The saturation field of a spin-(1, ½) Heisenberg strip with two sites and two triangles per cell

Each cell n ∈ ℤ has spins aₙ and bₙ of lengths 1 and ½ (ħ = 1), and

H = H₀ − h Sᶻ_total, with H₀ = Σₙ [aₙ·bₙ + bₙ·aₙ₊₂ + aₙ·aₙ₊₁ + aₙ·aₙ₊₂].

Bracket h_sat, the least h at which the polarized state is a ground state.

Upper bounds are rounded up.

The polarized state has ⟨H₀⟩ = 2 × 1/2 + 2 × 1 = 3 per cell. A magnon (one spin lowered by a step) of momentum k costs an eigenvalue of h + T, where the Hermitian matrix T has

T_aa = −5 + 2 cos k + 2 cos 2k, T_bb = −2, T_ab = 0.5√2 (1 + e^(−2ik)).

With u = cos k, det(h + T) = h² + 4u²h + 2uh − 9h − 10u² − 4u + 14. This is h(h − 3) at k = 0 and h² − 7h + 8 at k = π. Over all k, the largest root in h occurs at k ≈ 0.589π. Below it a magnon lowers the energy, so h_sat ≥ h₁ = (39 + 3√41)/8 ≈ 7.27617.

For each spin let ν = s − Sᶻ and β = S⁺/√(2s). Then, summing the quadratic form over sites, H = const + β†(h + T)β + V, with

V = Σₙ [ν(aₙ)ν(bₙ) + ν(bₙ)ν(aₙ₊₂) + ν(aₙ)ν(aₙ₊₁) + ν(aₙ)ν(aₙ₊₂) + (h − 5) ν(aₙ)(ν(aₙ) − 1)/2].

Every part is nonnegative at h₁, so h_sat = h₁ exactly.

For comparison, H is the sum of the translates of

K = (1/2) (a₁·b₁ + a₂·b₂ + a₁·a₂ + a₂·a₃) + b₁·a₃ + a₁·a₃ − h[(1/3) (aᶻ₁ + aᶻ₂ + aᶻ₃) + (1/2) (bᶻ₁ + bᶻ₂)],

whose polarized state lies below all its states with 1, 2, 3 and 4 magnons beyond h ≈ 8.7603, 7.311, 5.426 and 4.258 respectively (no larger number needs more than the highest of these), so h_sat ≤ 8.761. Adding to K the best terms that cancel between translates gives 7.27618.

With coupling g on aₙ·aₙ₊₂, the cluster b₁…a₄ confirms each h₁ as h_sat to 0.00001:

g | h₁ | reached at
−1 | (7 + √17)/2 ≈ 5.5616 | k = π
0.25 | (7 + √17)/2 ≈ 5.5616 | k = π
0.5 | (17 + √33)/4 ≈ 5.6861 | k ≈ 0.741π
1.5 | (69 + √1689)/12 ≈ 9.1748 | k ≈ 0.556π
2 | (107 + 3√561)/16 ≈ 11.1285 | k ≈ 0.541π
3 | 15.0844 | k ≈ 0.527π